Ground-state conditions on ⟨Z⟩ for the spin-1/2 XY model in a field on the Cairo pentagonal lattice, J = (1, 1), h = 0.8

Spins 1/2 with Pauli matrices X, Y, Z sit on the infinite Cairo pentagonal lattice (the dual of the tiling 3².4.3.4). Its 2D cell has six sites (A1, A2, B1 to B4), and B2(0,−1) is B2 shifted by (0,−1) cells. Each cell's ten bonds form two symmetry classes:
class 1, J₁ = 1: A1–B1, A1–B2(0,−1), A1–B3, A1–B4, A2–B1(1,0), A2–B2, A2–B3, A2–B4(1,1) (making a connected net)
class 2, J₂ = 1: B1–B2, B3–B4(1,0) (making dimers)
H = Σ J (XᵢXⱼ + YᵢYⱼ) − h Σ Zᵢ counts each bond once, with h = 0.8. Bound m(A), the mean of ⟨Z⟩ over the A sites, from both sides, for every periodic state that has the least energy per site, e.

Bounds and ranges are rounded outwards (lower ends down, upper ends up), and a tiny safety margin can shift even round values. Widths and percentages come from the printed numbers.

Let t₁, t₂ be the means of ⟨XX + YY⟩ over each class and m(A), m(B) those of ⟨Z⟩ over each letter's sites. Then e = (4/3)t₁ + (1/3)t₂ − (4/15)m(A) − (8/15)m(B). Averaged over spin rotations about z, a bond has ⟨XX⟩ = ⟨YY⟩ = t/2. A ground state is stationary, ⟨[H, O]⟩ = 0 for any local O. It is also stable, ⟨P†[H, P]⟩ ≥ 0, as no local operator P can lower its energy (Bratteli–Kishimoto–Robinson). Both conditions are linear in the state, so they survive averaging over symmetries.

Call A1 site 0 and its neighbours B1, B3, B4, B2(0,−1) sites 1 to 4. Then
  [H, X₀]/2i = −0.8 Y₀ − Z₀Y₁ − Z₀Y₂ − Z₀Y₃ − Z₀Y₄
  [H, Y₀]/2i = 0.8 X₀ + Z₀X₁ + Z₀X₂ + Z₀X₃ + Z₀X₄
For P = aX₀ + ibY₀, stability reads a²(0.8 m(A) − 2t₁) + 2ab(−0.8) + b²(0.8 m(A) − 2t₁) ≥ 0 for all real a and b. In particular a = ±b gives 1.6 m(A) − 4t₁ − 1.6 ≥ 0 and 1.6 m(A) − 4t₁ + 1.6 ≥ 0.
Stationarity of Y₀X₁, with equivalent strings merged and A2(−1,0) as site 5 and B2 as site 6, is
  m(A) − m(B) − ⟨Y₀Z₁Y₅⟩ − ⟨Y₀Z₁Y₆⟩ + 2⟨Z₀X₁X₂⟩ + ⟨Z₀X₁X₄⟩ = 0.

Any state bounds e from above. These repeat a unit along the given cell vectors, perhaps with commuting or disjoint gates on top, so that interval arithmetic can evaluate them on the infinite lattice.
optimized unit | repeated by | e ≤
twelve unentangled spins | (1,1) (1,−1) | −1.4021
twelve spins with 20 commuting gates exp(−iθSᶻSᶻ), one a bond, in local axes | (1,1) (1,−1) | −1.5113
one 12-site cluster | (1,1) (1,−1) | −1.4995
one 12-site cluster joined by three 4-site gates | (1,1) (1,−1) | −1.5390

The matrix ⟨P†Q⟩ over any list of operators is positive semidefinite in every state. A ground state averaged over symmetries keeps its energy, so entries can be equated under translations and 8 point operations, and many vanish or coincide by spin symmetries and time reversal. Optimizing over the remaining entries, or moments, is a semidefinite program, whose dual certificate is verified in interval arithmetic. Lists are centred on A1 and B1, with 1 included, and reach is the sum of an operator's sites' distances from the centre, in bonds. This positivity uses X, Y, Z to reach 3 (75+72); H's own bond strings to reach 4 (32+28); other Pauli strings on bonds to reach 4 (112+98); products of spins two steps apart to reach 2 (126+99). Stability uses X, Y, Z to reach 2 (39+36); bond strings to reach 1 (36+27). The equations come from those short products O of two listed operators whose commutator needs no new moment. Each row minimizes and maximizes m(A), and also e where no trial energy is assumed.
row | constraints | moments | equations | m(A) | width, of the possible 2 | e | seconds for m(A)
1 | positivity, and e at most the unentangled state's | 1448 | 0 | −0.590 to 0.852 | 72% | ≥ −1.7247 | 6
2 | positivity, and e at most the best trial state's | 1448 | 0 | −0.431 to 0.720 | 58% | ≥ −1.7247 | 7
3 | positivity and stationarity, with no trial state | 1448 | 57 | −1.000 to 1.000 | 100% | −1.7216 to 1.9982 | 6
4 | row 3, and stability for P on one site | 1448 | 57 | −0.608 to 1.000 | 80% | −1.7215 to −0.7999 | 4
5 | row 3, and stability for sums of one-site operators | 1448 | 57 | −0.575 to 0.977 | 78% | −1.7215 to −0.7999 | 6
6 | row 5, with bond strings in those sums | 1448 | 57 | −0.372 to 0.800 | 59% | −1.7215 to −0.8812 | 5
7 | row 6 without stationarity | 1448 | 0 | −0.428 to 0.810 | 62% | −1.7247 to −0.8770 | 5
8 | row 6, and e at most the best trial state's | 1448 | 57 | −0.270 to 0.603 | 44% | ≥ −1.7215 | 7
9 | row 8 with longer lists | 3405 | 163 | −0.244 to 0.586 | 42% | ≥ −1.6794 | 45

Row 9 takes H's own bond strings to reach 5 (56+52); products of spins two steps apart to reach 3 (198+153); three-spin products to reach 2 (162+81) for positivity and X, Y, Z to reach 3 (75+72) for stability. The trial energy alone (row 2) leaves a window of 1.151, stability and stationarity alone (row 6) leave 1.172, and together (row 8) they leave 0.873. With no wavefunction at all, the conditions prove e ≤ −0.8812, which is weaker than even the unentangled state.

The rows' certificates aren't printed. Row 9 gives the best lower bound on e, and a trial state the best upper one. So −1.6794 ≤ e ≤ −1.5390, which is 0.1369 to 0.2773 below the unentangled state's −1.4021. Diagonalizing 12 sites with periods (1,1) (1,−1) gives an uncertified −1.6058.
The result is −0.244 ≤ m(A) ≤ 0.586, from row 9. The unentangled state has 0.287, and the best trial state has 0.255. Row 8 also bounds other symmetry-averaged means:
mean | proved range
t₁ | −1.088 to −0.571
t₂ | −1.631 to 0.325
m(B) | −0.132 to 0.621
XX on A1–B2 (2 steps apart) | −0.276 to 0.388
XX on A1–A2 (2 steps apart) | −0.175 to 0.425
XX on A1–B1(1,0) (3 steps apart) | −0.531 to 0.480

At other fields, row 6 needs no trial state to give:
h | m(A) | e | width of e's range, relative to its lower end
0.2 | −0.573 to 0.706 | −1.6585 to −0.6725 | 59%
0.4 | −0.501 to 0.748 | −1.6689 to −0.6956 | 58%
0.6 | −0.435 to 0.779 | −1.6895 to −0.7643 | 55%
1 | −0.317 to 0.822 | −1.7656 to −1.0415 | 41%
1.2 | −0.260 to 0.845 | −1.8219 to −1.2242 | 33%
1.6 | −0.079 to 0.864 | −1.9694 to −1.6045 | 19%